Quantum Max Cut on a triangulated polyhedron with 10 vertices, with weights

On 10 qubits, hᵢⱼ = (1 − SWAPᵢⱼ)/2 projects on a singlet. Bound the top eigenvalue λ of Σ w hᵢⱼ over the 24 edges:
w = 2 on the path 1–2–…–10, 1–4, 1–5, 2–4, 2–5, 2–8, 3–8, 4–8, 5–7, 5–10, 6–10, 7–9, 7–10, 8–10
w = 1 on 2–7, 4–10

Bounds are rounded outwards (lower ones down, upper ones up). Percentages come from the printed bounds, and the share of λ that the matching achieves is rounded down.

Any state's score bounds λ from below. A maximum cut, {1,3,5,6,8,9} | {2,4,7,10}, misses 1–5, 2–4, 2–7, 3–8, 4–10, 5–6, 7–10, 8–9, and scores 32/2 as a product state. Singlets on the matching 1–4, 2–3, 5–6, 7–9, 8–10 leave 1/4 on the other edges, and score 10 + 36/4 = 19.

From above, a star of d edges has Σh ≤ (d+1)/2, so the positive parts of 2⟨h⟩ − 1 form a fractional matching. Its dual, yᵢ + yⱼ ≥ w with y = 1 on every vertex, gives λ ≤ (46 + 10)/2 = 28.

Squares of Hermitian operators are nonnegative, and expand by h² = h and {hᵢⱼ, hᵢₖ} = (hᵢⱼ + hᵢₖ − hⱼₖ)/2. Images are under the 8 symmetries generated by (1 3)(5 8)(6 9), (2 4)(7 10) and (1 6)(2 7)(3 9)(4 10).
  (5 − 2(h₁,₂ + h₂,₃ + h₂,₄ + h₂,₅ + h₂,₈) − h₂,₇)² ≤ 25 − 7(h₁,₂ + h₂,₃ + h₂,₄ + h₂,₅ + h₂,₈) − 4h₂,₇ − 2(h₁,₄ + h₁,₅ + h₃,₄ + h₃,₈ + h₄,₅ + h₄,₈) − (h₅,₇ + h₇,₈) (non-edges dropped), weight 6, 4 images
  (3 − 2(h₁,₂ + h₁,₄ + h₂,₄))² = 9 − 6(h₁,₂ + h₁,₄ + h₂,₄), weight 1, 4 images
  (3 − 2(h₁,₂ + h₁,₅ + h₂,₅))² = 9 − 6(h₁,₂ + h₁,₅ + h₂,₅), weight 6, 8 images
The weighted sum is ≥ 0, with constant 4×6×25 + 4×9 + 8×6×9 = 1068. Dropping non-edges, each coefficient of −h should reach 48w:
  8 edges like 1–2: 6×7 + 6×2 + 6 + 6×6 = 96
  1–5, 3–8, 5–6, 8–9: 2×6×2 + 2×6×6 = 96
  2–4, 7–10: 2×6×7 + 2×6 = 96
  8 edges like 2–5: 6×7 + 6×2 + 6×1 + 6×6 = 96
  2–7, 4–10: 2×6×4 = 48
So λ ≤ 1068/48 = 22.25.

Diagonalization certifies 20.40005 ≤ λ ≤ 20.40006. Measured from the lower end, the stars are 37% off and these squares 9.1%. At level k of a hierarchy, a semidefinite program finds the best sum of squares of degree-k polynomials in Paulis or swaps:
  Pauli level 1 (12 moments): λ ≤ 25.8327, 27% off
  swap level 1 (121 moments): λ ≤ 20.9685, 2.8% off
  Pauli level 2 (121 moments, 0.1 s): λ ≤ 20.6490, 1.2% off
  swap level 1 plus products of two edges (568 moments, 1 s): λ ≤ 20.40006, <0.001% off

Uncertified ⟨h⟩ at swap level 1 (in brackets, the top eigenstate), for one edge of each symmetry class: 0.59 (0.60) on 1–2, 0.40 (0.23) on 1–5, 0.10 (0.01) on 2–4, 0.45 (0.52) on 2–5, 0.33 (0.28) on 2–7. The relaxation puts 4.011 on the 10 pairs within {1…5}, where a total spin ≥ 1/2 allows (5 − 1)(5 + 3)/8 = 4. That constraint with its symmetry images gains almost nothing. Summed before rounding, the relaxation puts 5.075 on 1–2, 1–4, 1–5, 2–3, 2–4, 2–5, 2–8, 3–4, 3–8, 4–5, 4–8 (unweighted), whose top eigenvalue is ≈ 5.000. That constraint with its symmetry images gives 20.9033, closing 11% of the gap.

Total spin 5 scores 0. For each lower total spin S, the top eigenvalue, and its bound from swap level 1 with ⟨hS²⟩ = S(S+1)⟨h⟩ imposed:
  S = 4, irrep [9,1], dimension 10 − 1 = 9: 8; bound 8.004
  S = 3, irrep [8,2], dimension 45 − 10 = 35: 14.238; bound 14.337
  S = 2, irrep [7,3], dimension 120 − 45 = 75: 17.464; bound 18.116
  S = 1, irrep [6,4], dimension 210 − 120 = 90: 20.191; bound 20.519
  S = 0, irrep [5,5], dimension 252 − 210 = 42: 20.400; bound 20.807
Only S = 0 and 1 have bounds reaching λ.

By the printed squares alone, the matching achieves 19/22.25 ≥ 85.3% of λ.